Conserved strings in the XY model on an open chain of four sites

Each site has a spin ½ with Pauli matrices X, Y, Z, and a string is a product of these. Find the lowest eigenvalue E₀, and the next, of
  (a) H = X₁X₂ + X₂X₃ + X₃X₄ − 3Y₁Y₂ − 3Y₂Y₃ − 3Y₃Y₄
  (b) H = X₁X₂ + 3X₂X₃ + X₃X₄ + 3Y₁Y₂ + 4Y₂Y₃ + 3Y₃Y₄
  (c) H = −X₁X₂ − X₂X₃ − X₃X₄ − 4Y₁Y₂ − 2Y₂Y₃ − 4Y₃Y₄

Lower bounds are rounded down. Percentages come from the rounded numbers as printed.

(a) A sum Σ aP of mutually anticommuting strings squares to Σ a², so it is at least −√(Σ a²). Splitting the terms into such groups,
  X₂X₃ − 3Y₃Y₄ ≥ −√(1 + 9) = −√10
  −3Y₂Y₃ + X₃X₄ ≥ −√(9 + 1) = −√10
  X₁X₂ − 3Y₁Y₂ ≥ −4 (term by term)
and E₀ ≥ −4 − 2√10 ≥ −10.3246.

The independent strings q₁ = X₁X₂X₃X₄ and q₂ = Y₁Y₂Y₃Y₄ commute with each other and with every term, so each can be set to ±1. Since X₃X₄ = q₁·X₁X₂, Y₃Y₄ = q₂·Y₁Y₂,
  H = (1 + q₁)X₁X₂ − 3Y₂Y₃ + X₂X₃ + (−3 − 3q₂)Y₁Y₂.
Here X₁X₂ and Y₂Y₃ anticommute, and X₂X₃ and Y₁Y₂ anticommute, while the two groups commute. In a sector both groups and their product are traceless, so each gives a square root with either sign.

Each row is a sector. Its lowest level is the constant, if any, minus the length of each vector of coefficients.
q₁ q₂ | coefficients of X₁X₂, Y₂Y₃ | coefficients of X₂X₃, Y₁Y₂ | lowest level
+ + | (2, −3) | (1, −6) | −√13 − √37 ≈ −9.688
+ − | (2, −3) | (1, 0) | −1 − √13 ≈ −4.606
− + | (0, −3) | (1, −6) | −3 − √37 ≈ −9.083
− − | (0, −3) | (1, 0) | −4

Each choice of the q's and of the roots' signs holds one state. So E₀ = −√13 − √37 ≈ −9.6883, with one state. The next level is −3 − √37, and the gap is −3 + √13 ≈ 0.6056. The first bound was 6.6% too low.

(b) Grouping the terms,
  3X₂X₃ + 3Y₃Y₄ ≥ −√(9 + 9) = −3√2
  4Y₂Y₃ + X₃X₄ ≥ −√(16 + 1) = −√17
  X₁X₂ + 3Y₁Y₂ ≥ −4 (term by term)
and E₀ ≥ −4 − 3√2 − √17 ≥ −12.3658.

As before,
  H = (1 + q₁)X₁X₂ + 4Y₂Y₃ + 3X₂X₃ + (3 + 3q₂)Y₁Y₂.

q₁ q₂ | coefficients of X₁X₂, Y₂Y₃ | coefficients of X₂X₃, Y₁Y₂ | lowest level
+ + | (2, 4) | (3, 6) | −5√5 ≈ −11.180
+ − | (2, 4) | (3, 0) | −3 − 2√5 ≈ −7.472
− + | (0, 4) | (3, 6) | −4 − 3√5 ≈ −10.708
− − | (0, 4) | (3, 0) | −7

Each choice of the q's and of the roots' signs holds one state. So E₀ = −5√5 ≈ −11.1803, with one state. The next level is −4 − 3√5, and the gap is −4 + 2√5 ≈ 0.4721. The first bound was 11% too low.

(c) Grouping the terms,
  −X₂X₃ − 4Y₃Y₄ ≥ −√(1 + 16) = −√17
  −2Y₂Y₃ − X₃X₄ ≥ −√(4 + 1) = −√5
  −X₁X₂ − 4Y₁Y₂ ≥ −5 (term by term)
and E₀ ≥ −5 − √5 − √17 ≥ −11.3592.

As before,
  H = (−1 − q₁)X₁X₂ − 2Y₂Y₃ − X₂X₃ + (−4 − 4q₂)Y₁Y₂.

q₁ q₂ | coefficients of X₁X₂, Y₂Y₃ | coefficients of X₂X₃, Y₁Y₂ | lowest level
+ + | (−2, −2) | (−1, −8) | −2√2 − √65 ≈ −10.891
+ − | (−2, −2) | (−1, 0) | −1 − 2√2 ≈ −3.828
− + | (0, −2) | (−1, −8) | −2 − √65 ≈ −10.062
− − | (0, −2) | (−1, 0) | −3

Each choice of the q's and of the roots' signs holds one state. So E₀ = −2√2 − √65 ≈ −10.8907, with one state. The next level is −2 − √65, and the gap is −2 + 2√2 ≈ 0.8284. The first bound was 4.3% too low.